Diffusion coefficient of a generalized exclusion process with up to 2 particles a site

Each site of an infinite chain holds 0 to 2 particles. Strings of adjacent sites change at these rates:
10 ⇌ 01: 3 both ways
11 ⇌ 02: 2 both ways
20 ⇌ 11: 2 both ways
21 ⇌ 12: 2 both ways
In equilibrium the sites are independent, and 0, 1, 2 have probabilities 1/3, 1/3, 1/3. Particles are conserved, so there is no gap: if nothing else is conserved, hydrodynamics predicts that a wave of small wave number k relaxes at the rate Dk². Bound the Green–Kubo coefficient D.

Bounds are rounded outwards (lower ones down, upper ones up). Percentages come from the printed bounds, and the one after “at least” is rounded down.

The density is 1, and the particle number's variance per site is χ = 2/3. By the Varadhan–Spohn formula, Dχ is the infimum of ΣPc(d + δG)². The sum is over the forward moves, of probability P, rate c and particle displacement d, and δG is the change in any weighted count G of local patterns. G = 0 gives Dχ ≤ (1/9)(3) + (1/9)(2) + (1/9)(2) + (1/9)(2) = 1, so D ≤ 3/2.

Upper bounds. Let N count a pattern, with * for any site. Scaling one count optimally removes b²/A, where b = ΣPc·d·δG and A = ΣPc·δG². For G = N(12) − N(21), the flux Pc splits by (d, δG) as (1, −1): 16/81, (1, 0): 4/9, (1, 1): 8/27, (1, 2): 5/81. The distinct gains from a pattern of up to 3 sites that contains no 0, alone or less its mirror image:
G | b | A | D ≤
N(12) | 1/9 | 11/27 | 1.455
N(112) | 1/27 | 73/243 | 1.494
N(122) | 1/27 | 41/243 | 1.488
N(12) − N(21) | 2/9 | 20/27 | 1.400
N(112) − N(211) | 2/27 | 88/243 | 1.478
N(122) − N(221) | 2/27 | 64/243 | 1.469
Together, N(12) − N(21) and N(1*2) − N(2*1) have A = [[20,−4], [−4,24]]/27 and b = (2/9, 0). The weights −A⁻¹b = (−9/29, −3/58) remove b·A⁻¹b, and give D ≤ 1.397.

Lower bounds. Take other reversible rates a, of either sign, on the same moves, such that forward minus backward rates in a window equal h(window less its last site) − h(window less its first). Then ΣPa·δG = 0 for every G, and Cauchy–Schwarz gives Dχ ≥ (ΣPad)²/Σ(Pa²/c).
With each rule padded to 2 sites, take a = 3 for 10→01, 5 for 11→02, 5 for 20→11, 2 for 21→12. Then h = 3[1] + 5[2], where brackets test a pattern. So Dχ ≥ (5/3)²/(10/3), and D ≥ 5/4.
With each rule padded to 4 sites, take a = 6 for 0100→0010, 7 for 0101→0011, 5 for 0102→0012, 7 for 1100→1010, 8 for 1101→1011, 6 for 1102→1012, 5 for 2100→2010, 6 for 2101→2011, 4 for 2102→2012, 6 for 0110→0020, 7 for 0111→0021, 8 for 0112→0022, 5 for 1110→1020, 6 for 1111→1021, 7 for 1112→1022, 4 for 2110→2020, 5 for 2111→2021, 6 for 2112→2022, 6 for 0200→0110, 5 for 0201→0111, 4 for 0202→0112, 7 for 1200→1110, 6 for 1201→1111, 5 for 1202→1112, 8 for 2200→2110, 7 for 2201→2111, 6 for 2202→2112, 2 for 0210→0120, 4 for 0211→0121, 3 for 0212→0122, 4 for 1210→1120, 6 for 1211→1121, 5 for 1212→1122, 3 for 2210→2120, 5 for 2211→2121, 4 for 2212→2122. Then h = 6[*1*] + [*11] − [*12] + 6[*2*] + [*21] + 2[*22] − [1*1] + [1*2] + [11*] − 2[111] − 4[112] + [12*] + 2[121] − 2[122] + [2*1] + 2[2*2] − [21*] − 4[211] − 2[212] + 2[22*] − 2[221] − 4[222]. So Dχ ≥ (22/9)²/(526/81), and D ≥ 363/263.

Optimizing over all patterns, or all such rates, within a window:
sites | independent choices of a | D ≥ | D ≤ | seconds
2 | 2 | 1.250 | 1.4000 | <0.01
3 | 2 | 1.250 | 1.3951 | 0.01
4 | 8 | 1.381 | 1.3944 | 0.1
5 | 16 | 1.3842 | 1.3943 | 0.9
6 | 54 | 1.3926 | – | 0.5

So 1.3926 ≤ D ≤ 1.3943, a width of 0.12% of the upper bound. The uncorrelated estimate G = 0 is too high by at least 7.5%. With the same rates at other densities (a on 5 sites, G on 4):
density | bound from G = 0 | D ≥ | D ≤
11/91 | 2.382 | 2.363 | 2.366
5/13 | 1.864 | 1.792 | 1.800
21/13 | 1.500 | 1.438 | 1.442
171/91 | 1.704 | 1.688 | 1.690